Four-photon Rabi model: can a converged truncation be trusted?

A doublet (σz = ±1, σ₊ = σ₋† = |↑⟩⟨↓|) couples to an untruncated oscillator a. In units of a's quantum,
H = a†a + 0.5σz + 0.004(a⁴ + a†⁴)(σ₊ + σ₋).
Among the states that H connects to |2,↓⟩ (two quanta), the lowest level seems to settle when a few are kept. Is that plateau the sector's ground energy?

Bounds are rounded outwards (lower ones down, upper ones up).

a⁴σ₊ annihilates |2,↓⟩, and a†⁴σ₊ and a†⁴σ₋ alternately generate |2,↓⟩, |6,↑⟩, |10,↓⟩, |14,↑⟩, |18,↓⟩, …. In this chain d(n) = ⟨n|H|n⟩ and β(n) = ⟨n−1|H|n⟩², counting sites from 0.
|8j+2,↓⟩: d(2j) = (8j+2) − 0.5 = 8j + 1.5, β(2j) = 0.000016(8j+2)(8j+1)(8j)(8j−1).
|8j+6,↑⟩: d(2j+1) = (8j+6) + 0.5 = 8j + 6.5, β(2j+1) = 0.000016(8j+6)(8j+5)(8j+4)(8j+3).
Thus d = 1.5, 6.5, 9.5, 14.5, 17.5, 22.5, 25.5, 30.5, … and β = 0, 0.00576, 0.08064, 0.384384, 1.17504, 2.80896, 5.7408, 10.52352, ….

Cut after sites 1, 2, 3, 4, 6 and 8, the chain gives the upper bounds 1.49884827, 1.49884595, 1.49884594, 1.49884594, 1.49884594 and 1.49884594.

Further along, a flat wave of alternating sign has about this energy:
n | (d(n) + d(n+1))/2 | β(n+1) | β(n+2) | mean d minus both √β
2 | 12 | 0.384384 | 1.17504 | 10.3
4 | 20 | 2.80896 | 5.7408 | 15.9
10 | 44 | 62.66304 | 88.4352 | 26.7
20 | 84 | 815.44512 | 981.19296 | 24.1
40 | 164 | 11715.03168 | 12896.78208 | −57.8
100 | 404 | 428338.83456 | 445534.89024 | −918
200 | 804 | 6702278.94336 | 6836572.41984 | −4400

Far out, d grows as 8j and √β as 0.256j². Put the amplitudes 1, −1, … on the 2 sites from n = 2j, which have one link between them. The energy is (Σd − 2Σ√β)/2:
j | Σd | Σ√β ≥ | energy ≤
5 | 88 | 7.91 | 36.1
25 | 408 | 167.27 | 36.8
50 | 808 | 654.47 | −250.4
100 | 1608 | 2588.87 | −1784.8
500 | 8008 | 64144.07 | −60140.0
Its leading term is (0 − 2·0.256/2)j² ≈ −0.256j², which tends to −∞. So H has no lower bound in this sector, and 1.49884594 is not a ground-state energy.

Longer cuts give 1.49884594 after site 30, −82.84 after site 50 and −763 after site 100.